Proving Temple's hypothesis for ¹Σ⁺, ³Σ⁺ and ³Π in BHeH⁶⁺ (line with spacings R and 3R/2, R = 1 bohr)

Two electrons move in the continuum around fixed nuclei: B, He and H lie on a line in that order, with spacings R and 3R/2, where R = 1. In atomic units Ĥ = h₁ + h₂ + 1/r₁₂, with h = −∇²/2 − 5/r_B − 2/r_He − 1/r_H. Energies omit the nuclear repulsion, 10/1 + 2/1.5 + 5/2.5 ≈ 13.333. The point group is C∞v, of whose rotations about the z axis only multiples of 45° are used to sort the states. In each of the sectors ¹Σ⁺ (totally symmetric), ³Σ⁺ and ³Π (transforming like x), the levels are E₀ ≤ E₁ ≤ …, with each multiplet counted once. How much repulsion must a bound on E₁ keep for Temple's inequality to bound E₀?

Bounds are rounded outwards (lower ones and ρ down, upper ones up). Gaps and widths come from the printed numbers, and the gaps are rounded up.

For a normalized ψ of K symmetrized correlated Gaussians, λ = ⟨Ĥ⟩ is an upper bound and r = (Ĥ − λ)ψ is the residual. If λ < ρ ≤ E₁, then (Ĥ − E₀)(Ĥ − ρ) ≥ 0, which gives Temple's E₀ ≥ λ − ‖r‖²/(ρ − λ). Even with half its kinetic energy, h is certified to stay above −30. So with T the electrons' kinetic energy and any s > 0, Ĥ + c ≥ (T + s)/2 for c = 60 + s/2. Dividing the product by Ĥ + c discounts the residual's short wavelengths, and gives the weighted bound E₀ ≥ λ − μ(ρ + c)/(ρ − λ) for a certified μ ≥ 2⟨r|(T + s)⁻¹|r⟩. Both norms are rounded up far enough to cover the rounding of λ.

The states of h below −2.29 are counted by the eigenvalues above 1 of its Birman–Schwinger kernel. Expanding that in 1518 Sturmians, with a bound on the rest, shows that eigenvalue number 16 is at most 0.956, so there are only 15: 7×σ + 3×π + δ. Gaussian orbitals |i⟩ approximate those, and 7×σ + 3×π + δ more, marked °, allow for correlation. Bounds on their residuals prove h ≥ Σ eᵢ|i⟩⟨i| − 2.29(1 − P), where P projects on all 30. These are the main ones used below, with their radius about the centre of charge, their mean inverse distance from each kind of centre (which shows where they sit) and their e:

orbital | √⟨r²⟩ | ⟨1/r_B⟩ | ⟨1/r_He⟩ | ⟨1/r_H⟩ | e
1σ | 0.647 | 4.98 | 1.02 | 0.40 | −14.924
2σ | 0.724 | 1.27 | 2.36 | 0.60 | −7.251
1π | 1.05 | 1.33 | 0.94 | 0.42 | −5.249
3σ | 1.43 | 1.33 | 0.66 | 0.35 | −4.703
4σ | 1.5 | 0.88 | 1.03 | 1.00 | −4.011
5σ | 1.7 | 0.73 | 1.01 | 0.59 | −3.361
2π | 1.5 | 0.77 | 0.84 | 0.55 | −3.300
3π | 2.2 | 0.65 | 0.54 | 0.34 | −2.653
6σ | 2.2 | 0.66 | 0.69 | 0.99 | −2.551
7σ | 2.7 | 0.64 | 0.42 | 0.28 | −2.397
8σ° | 1.5 | 0.90 | 1.35 | 0.75 | −1.735
4π° | 1.5 | 1.28 | 0.72 | 0.42 | −1.729
5π° | 1.6 | 0.96 | 1.29 | 0.45 | −0.907
10σ° | 1.9 | 0.98 | 1.89 | 0.67 | −0.704
11σ° | 1.8 | 1.00 | 1.15 | 1.17 | −0.487
6π° | 0.83 | 2.98 | 1.09 | 0.42 | 2.069
13σ° | 0.85 | 3.04 | 2.16 | 0.51 | 5.104

Without repulsion a configuration has its bare energy, the sum of its e. A state with an electron outside P is only known to lie above −14.924 − 2.29 = −17.214, a ceiling on every bound from these orbitals. Bazley's projection restores part of the repulsion: by Cauchy–Schwarz, 1/r₁₂ is at least the operator that is (Q r₁₂ Q)⁻¹ on a set Q of configurations and 0 elsewhere, so that replacement lowers every level. A bound is set either by an eigenvalue of the matrix inside Q or by something left outside. Q starts from the lowest two configurations. Each later step adds the lowest one outside if that holds the bound down, and otherwise the one that gains most at that step. The first few give a certificate: with their bare energies D on a diagonal and a rounded matrix M ≥ Q r₁₂ Q, completing squares in D + M⁻¹ − x leaves as many negative ones as there are eigenvalues below x. That is done with the exact M⁻¹ and shown rounded, without terms under 0.0005, and rounding M and x can leave it a little below the table's row for the same configurations. The conclusions use each table's last row, and not these short certificates. Each table also shows how far below λ the two bounds on E₀ fall with that ρ, rounded up.

¹Σ⁺ has 14·15/2 (σ⊗σ) + 6·7/2 (π⊗π) + 2·3/2 (δ⊗δ) = 129 configurations. With K = 128 (16 s), λ = −26.8920234, ‖r‖² = 3.30, s = 20, c = 70 and μ = 4.46×10⁻⁶.

added to Q | its bare energy | ρ set by | ρ | ρ − λ | Temple gap | weighted gap
nothing |  | 1σ 2σ | −22.175 | 4.7170234 | 0.700 | 0.0000453
(1σ)² | −14.924 − 14.924 = −29.848 | 1σ 2σ | −22.175 | 4.7170234 | 0.700 | 0.0000453
1σ 2σ | −14.924 − 7.251 = −22.175 | Q's matrix | −21.165 | 5.7270234 | 0.577 | 0.0000381
1σ 4σ | −14.924 − 4.011 = −18.935 | Q's matrix | −21.129 | 5.7630234 | 0.573 | 0.0000379
1σ 6σ | −14.924 − 2.551 = −17.475 | Q's matrix | −21.110 | 5.7820234 | 0.571 | 0.0000378
1σ 8σ° | −14.924 − 1.735 = −16.659 | Q's matrix | −21.092 | 5.8000234 | 0.569 | 0.0000377
1σ 13σ° | −14.924 + 5.104 = −9.820 | Q's matrix | −21.078 | 5.8140234 | 0.568 | 0.0000376
all 129 |  | Q's matrix | −20.992 | 5.9000234 | 0.560 | 0.0000371

Dropping the repulsion already gives ρ > λ. For the first three, with x = −21.13:

rows of M | rows of M⁻¹, to four decimals | diagonal of D + M⁻¹ − x
0.441  −0.088  −0.044 | 2.3220  0.2256  0.0946 | −6.3960
−0.088  1.014  −0.258 | 0.2256  1.0478  0.1654 | 0.0028
−0.044  −0.258  1.695 | 0.0946  0.1654  0.6176 | 2.8126

The quadratic form is about −6.396(v₁ − 0.035v₂ − 0.015v₃)² + 2.814(v₃ + 0.060v₂)² + 0.0007v₂². Outside Q nothing is below 1σ 3σ at −19.627, so E₁ ≥ −21.13, against the table's −21.129.

³Σ⁺ has 14·13/2 (σ⊗σ) + 6·5/2 (π⊗π) + 2·1/2 (δ⊗δ) = 107 configurations. With K = 256 (52 s), λ = −21.117746, ‖r‖² = 2.19, s = 20, c = 70 and μ = 6.42×10⁻⁶.

added to Q | its bare energy | ρ set by | ρ | ρ − λ | Temple gap | weighted gap
nothing |  | 1σ 3σ | −19.627 | 1.490746 | 1.47 | 0.000217
1σ 2σ | −14.924 − 7.251 = −22.175 | 1σ 3σ | −19.627 | 1.490746 | 1.47 | 0.000217
1σ 3σ | −14.924 − 4.703 = −19.627 | 1σ 4σ | −18.935 | 2.182746 | 1.01 | 0.000151
1σ 4σ | −14.924 − 4.011 = −18.935 | Q's matrix | −18.736 | 2.381746 | 0.920 | 0.000139
1σ 7σ | −14.924 − 2.397 = −17.321 | Q's matrix | −18.711 | 2.406746 | 0.910 | 0.000137
1σ 10σ° | −14.924 − 0.704 = −15.628 | Q's matrix | −18.696 | 2.421746 | 0.905 | 0.000137
1σ 11σ° | −14.924 − 0.487 = −15.411 | Q's matrix | −18.687 | 2.430746 | 0.901 | 0.000136
all 107 |  | Q's matrix | −18.629 | 2.488746 | 0.880 | 0.000133

Dropping the repulsion already gives ρ > λ. For the first three, with x = −18.737:

rows of M | rows of M⁻¹, to four decimals | diagonal of D + M⁻¹ − x
1.061  −0.069  −0.230 | 0.9743  0.0562  0.1299 | −2.4637
−0.069  1.129  0.029 | 0.0562  0.8894  −0.0075 | −0.0006
−0.230  0.029  1.713 | 0.1299  −0.0075  0.6013 | 0.4033

The quadratic form is about −2.464(v₁ − 0.023v₂ − 0.053v₃)² + 0.410(v₃ − 0.011v₂)² + 0.0006v₂². Outside Q nothing is below 1σ 5σ at −18.285, so E₁ ≥ −18.737, against the table's −18.736.

³Π has 14·6 (σ⊗π) + 6·2 (π⊗δ) = 96 configurations. With K = 256 (60 s), λ = −19.04164, ‖r‖² = 2.88, s = 20, c = 70 and μ = 3.78×10⁻⁵. This ψ also reaches ³Φ, which Bazley's bound puts above −17.214.

added to Q | its bare energy | ρ set by | ρ | ρ − λ | Temple gap | weighted gap
nothing |  | 1σ 2π | −18.224 | 0.81764 | 3.53 | 0.00240
1σ 1π | −14.924 − 5.249 = −20.173 | 1σ 2π | −18.224 | 0.81764 | 3.53 | 0.00240
1σ 2π | −14.924 − 3.300 = −18.224 | Q's matrix | −17.595 | 1.44664 | 2.00 | 0.00137
1σ 4π° | −14.924 − 1.729 = −16.653 | 1σ 3π | −17.577 | 1.46464 | 1.97 | 0.00136
1σ 3π | −14.924 − 2.653 = −17.577 | Q's matrix | −17.556 | 1.48564 | 1.94 | 0.00134
1σ 6π° | −14.924 + 2.069 = −12.855 | Q's matrix | −17.550 | 1.49164 | 1.94 | 0.00133
1σ 5π° | −14.924 − 0.907 = −15.831 | Q's matrix | −17.546 | 1.49564 | 1.93 | 0.00133
all 96 |  | Q's matrix | −17.533 | 1.50864 | 1.91 | 0.00132

Dropping the repulsion already gives ρ > λ. For the first three, with x = −17.557:

rows of M | rows of M⁻¹, to four decimals | diagonal of D + M⁻¹ − x
1.008  −0.180  −0.109 | 1.0335  0.1498  0.1360 | −1.5825
−0.180  1.641  −0.440 | 0.1498  0.6913  0.2441 | 0.0243
−0.109  −0.440  1.313 | 0.1360  0.2441  0.8547 | 1.7587

The quadratic form is about 1.759(v₃ + 0.077v₁ + 0.139v₂)² − 1.593(v₁ − 0.082v₂)² + 0.0012v₂². Outside Q nothing is below 1σ 3π at −17.577, so E₁ ≥ −17.577.

Below, E₀ is enclosed by λ and the smallest gap. Separate Ritz calculations bound E₁ from above. The width of E₀'s enclosure is given relative to the ionization energy (the ion's ground energy, from a separate trial function, less this level's upper bound: −14.921 + 26.892 = 11.971 for ¹Σ⁺, −14.921 + 21.117 = 6.196 for ³Σ⁺, −14.921 + 19.041 = 4.120 for ³Π).

sector | leading configurations of E₀ → E₁ (uncertified) | E₀ | width | E₁ | E₁ − E₀
¹Σ⁺ | (1σ)² (98%) → 1σ 2σ (97%) | [−26.8920605, −26.8920234] | 0.00031% | [−20.992, −20.950] | [5.900, 5.943]
³Σ⁺ | 1σ 2σ (99%) → 1σ 3σ (97%) | [−21.117879, −21.117746] | 0.0021% | [−18.629, −18.616] | [2.488, 2.502]
³Π | 1σ 1π (97%) → 1σ 2π (98%) | [−19.04296, −19.04164] | 0.032% | [−17.533, −17.485] | [1.508, 1.558]

The second Ritz value of ψ's Gaussians, −20.931 in ¹Σ⁺ and −18.610 in ³Σ⁺, is above E₁ and would be a false ρ. The lowest triplet is ³Σ⁺, as the same methods give ³Π ≥ −19.04296 and at least −17.214 in every other sector.